Moment bounds for a triangle of two-orbital ions with eight electrons

The cluster has six orbitals and eight electrons, with model parameters in eV:
- ions A, B and C: orbitals a and b at ε = 0, with b raised by 0.5; U = 3, J = 0.7
Each atom has Σ εᵢnᵢ + U Σ nᵢ↑nᵢ↓, plus Kanamori's (U − 5J/2)nᵢnⱼ − 2J Sᵢ·Sⱼ + J(c†ᵢ↑c†ᵢ↓cⱼ↓cⱼ↑ + h.c.) for each pair of its orbitals. The hopping −t Σσ (c†ᵢσ cⱼσ + h.c.) has t = 1 for A(a)–B(a), B(a)–C(a) and A(a)–C(a).

E(S) is this finite model's lowest energy with total spin S, measured from 13.4 eV, the rounded minimum without hopping. Do high-degree operators on single atoms or bilinears between atoms give the better lower bound?

Bounds are rounded outwards (lower ones down, upper ones up, after a tiny safety margin that can shift even round values). Gaps and percentages come from the printed numbers, and those marked ≤ are rounded up.

Writing n(s) for n electrons with spin s, the interacting atoms have these lowest energies at and near their fillings:
- A, B and C: 1(1/2) at 0; 2(0) at 2.640; 2(1) at 1.4; 3(1/2) at 6; 4(0) at 12

Without hopping, a lowest state has 2(1) on A, 3(1/2) on B and 3(1/2) on C, at 1.4 + 6 + 6. With it, numerical eigenvectors give E(0) ≤ −0.99999, E(1) ≤ −1.06367 and E(2) ≤ −1.25367. For certified lower bounds we minimize ⟨H⟩ over symmetric moments that make ⟨X†Y⟩ positive semidefinite for X and Y in one list for the whole cluster, in a state annihilated by Σnᵢ − 8, by the total Sᶻ − S and S⁺, and by operators that lead to an impossible sector. The list always has 1, c, c† and the bilinears within each atom.

One route adds the bilinears between atoms, which gives the D, Q and G conditions. The other makes each interacting atom's density matrix positive, and adds the spin-½ parts of its cubic operators c†cc and quintic ones c†c†ccc, with adjoints, in which just one orbital, a hopping one, appears an odd number of times. For example, with A's orbitals numbered in order, the commutator of c₁↑ with that atom's energy is 3n₁↓c₁↑ + 0.9n₂↑c₁↑ + 1.6n₂↓c₁↑ − 0.7S⁻₂c₁↓ + 0.7c†₁↓c₂↓c₂↑. Spin dressing adds Sᶻc↑ + S⁻c↓, with an ion's spin and another atom's hopping electron.

constraints | moments for each S | seconds | E(0) ≥ | E(1) ≥ | E(2) ≥ | gap/|E(2)|
atomic density matrices | 20, 35, 35 | 0.2 | −2.001 | −2.001 | −1.501 | 20%
those + cubic | 34, 63, 63 | 0.3 | −1.584 | −1.548 | −1.2855 | 2.5%
those + cubic + quintic | 64, 123, 123 | 0.6 | −1.481 | −1.475 | −1.2855 | 2.5%
DQG | 27, 52, 52 | 0.3 | −1.316 | −1.268 | −1.25368 | ≤0.01%
DQG + atomic density matrices | 30, 57, 57 | 0.6 | −1.281 | −1.257 | −1.25368 | ≤0.01%
both routes | 70, 137, 137 | 1.0 | −1.249 | −1.210 | −1.25368 | ≤0.01%
both + spin dressing | 88, 177, 177 | 1.3 | −1.117 | −1.178 | −1.25368 | ≤0.01%

For the quintet, which hopping takes down to −1.25 eV, DQG ends within 0.01 meV, while the atomic route leaves 31.83 meV. The trial states put the triplet 190 meV above the quintet, and the table proves at least 75.67 meV. These are some uncertified optimal moments for S = 2, each rounded on its own, where a hop is Σσ (c†c + h.c.).

mean of | first row | with cubic | DQG | last row | trial state, symmetrized
electrons in A(a) | 1.333 | 1.370 | 1.333 | 1.333 | 1.333
electrons in A(b) | 1.333 | 1.297 | 1.333 | 1.333 | 1.333
spin squared on A | 1.167 | 1.194 | 1.204 | 1.204 | 1.204
hop A(a)–B(a) | 0.667 | 0.626 | 0.651 | 0.651 | 0.651
spin product of A and B | 0.417 | 0.403 | 0.398 | 0.398 | 0.398

Scaling every hopping changes the comparison as follows.

S | factor | E(S) ≤ | with cubic | gap | DQG | gap
0 | 0.25 | −0.24999 | −0.25001 | ≤0.01% | −0.3272 | 31%
0 | 0.5 | −0.49999 | −0.50001 | ≤0.01% | −0.609 | 22%
0 | 2 | −3.7265 | −4.147 | 11% | −3.7895 | 1.7%
0 | 4 | −11.5637 | −11.5917 | 0.24% | −11.5790 | 0.13%
1 | 0.25 | −0.24999 | −0.25001 | ≤0.01% | −0.3204 | 28%
1 | 0.5 | −0.49999 | −0.50001 | ≤0.01% | −0.5956 | 19%
1 | 2 | −3.5500 | −4.002 | 13% | −3.6121 | 1.7%
1 | 4 | −9.4286 | −9.545 | 1.2% | −9.4526 | 0.25%
2 | 0.25 | −0.24999 | −0.25001 | ≤0.01% | −0.25001 | ≤0.01%
2 | 0.5 | −0.49999 | −0.50001 | ≤0.01% | −0.50001 | ≤0.01%
2 | 2 | −3.22844 | −3.2365 | 0.25% | −3.22845 | ≤0.01%
2 | 4 | −7.21461 | −7.2175 | 0.040% | −7.21462 | ≤0.01%